Bosons at fillings 1, 2 and 10 of the n = 1 Landau level, with softened Coulomb repulsion

Spinless bosons on the infinite plane are confined to the n = 1 Landau level, with ν particles per flux quantum. Lengths are in magnetic lengths. The Coulomb law is softened over a length 0.8. The pair potential is v(r) = 1/√(r² + 0.64), with transform v̂(k) = 2π exp(−0.8k)/k. The level's form factor is F = 1 − (1/2)x, with x = k². We bound ε, the least interaction energy per particle less the uniform mean field, in this projected model.

Bounds are rounded outwards: lower ones and their terms down, and upper ones (the trial states' energies) up. Gaps and percentages come from the printed numbers.

The guiding centres Rⱼ have a structure factor s = ⟨|Σⱼ exp(ik·Rⱼ)|²⟩/N ≥ 0, averaged over angles and without the mean density's peak. Write x = k² and [f] = ∫s f exp(−x/2) dx. A particle has on average aₘ = 2ν − 2(−1)ᵐ + [Lₘ] ≥ 0 partners of relative angular momentum m, with Laguerre's Lₘ(x). The statistics make aₘ = 0 for odd m. With U = (1 − (1/2)x)² v̂/(4π), ε = ε₀ + [U]/2, where ε₀ = −½∫U exp(−x/2) dx = −0.2647, rounded down. Since s ≥ 0, any W ≤ U has [W] ≤ [U]. A certificate is a W whose moment the constraints bound from below. Interval arithmetic proves each inequality for all x > 0.

ν = 1.
W = −0.0073L₁ + 0.0078L₂ + 0.0024L₃ = 0.0029 − 0.0155x + 0.015x²/2 − 0.0024x³/6 ≤ U

x | 0.5 | 1 | 2.3 | 4 | 7 | 10.2 | 15
U | 0.2259 | 0.0562 | 0.0022 | 0.0505 | 0.1423 | 0.2045 | 0.2461
W | −0.0030 | −0.0055 | 0.0021 | 0.0353 | 0.1247 | 0.2006 | 0.1079

So [W] = 0.0254 − 0.0058ν + 0.0078a₂, and ε ≥ −0.2647 + 0.0098 = −0.2549.

ν = 2.
W = −0.00645L₁ + 0.00667L₂ + 0.00161L₃ = 0.00183 − 0.01172x + 0.0115x²/2 − 0.00161x³/6 ≤ U

x | 0.5 | 1 | 2.2 | 4 | 7 | 12.1
U | 0.2259 | 0.0562 | 0.0010 | 0.0505 | 0.1423 | 0.2268
W | −0.0026 | −0.0044 | 0.0010 | 0.0298 | 0.1095 | 0.2265

So [W] = 0.02302 − 0.00366ν + 0.00667a₂, and ε ≥ −0.2647 + 0.0078 = −0.2569.

ν = 10. No short certificate was found that gains much.

From above, a condensate with one vortex in each cell of area 2π has ε = νΣU(G²) exp(−G²/2), over nonzero reciprocal vectors. The triangular lattice's first shells, of six each, have G² = 4π/√3 times 1, 3 and 4, where U = 0.1486, 0.2506 and 0.2277. The table sums all shells, unrounded, and its rectangular lattice is the best of 93 shapes tried.

State | ν = 1 | ν = 2 | ν = 10
triangular vortex lattice | 0.024 | 0.048 | 0.238
square vortex lattice | 0.024 | 0.047 | 0.231
rectangular vortex lattice, sides 1 : √8 | 0.006 | 0.011 | 0.053

Optimized lower bounds follow, first from the pair constraints up to a given m, and last with one group of them left out.

Constraints | ν = 1 | ν = 2 | ν = 10 | Time
s ≥ 0 alone | −0.265 | −0.265 | −0.265 | –
m ≤ 1 | −0.265 | −0.265 | −0.265 | 0.03 s
m ≤ 3 | −0.255 | −0.257 | −0.263 | 0.05 s
m ≤ 5 | −0.255 | −0.257 | −0.261 | 0.07 s
m ≤ 7 | −0.254 | −0.257 | −0.261 | 0.07 s
m ≤ 11 | −0.254 | −0.257 | −0.259 | 0.1 s
m ≤ 15 | −0.254 | −0.257 | −0.259 | 0.1 s
m ≤ 19 | −0.254 | −0.257 | −0.259 | 0.1 s
m ≤ 19 without the statistics' zeros | −0.265 | −0.265 | −0.265 | –
m ≤ 19 without aₘ ≥ 0 | −0.264 | −0.264 | −0.259 | –

With gaps relative to |ε₀|:
At ν = 1, −0.254 ≤ ε ≤ 0.006 (98%).
At ν = 2, −0.2569 ≤ ε ≤ 0.011 (101%).
At ν = 10, −0.259 ≤ ε ≤ 0.053 (118%).

The first amplitudes at the relaxations' optima are uncertified, and 0 means under 0.0005. They're left out for ν = 10.

m | 0 | 2 | 4 | 6
pseudopotential Vₘ | 0.456 | 0.335 | 0.251 | 0.205
ν = 1: aₘ with pair constraints | 2.61 | 0 | 6.28 | 10.88
in the best trial state | 3.37 | 1.94 | 4.75 | 8.17
ν = 2: aₘ with pair constraints | 6.47 | 0 | 13.82 | 15.74
in the best trial state | 6.73 | 3.89 | 9.51 | 16.35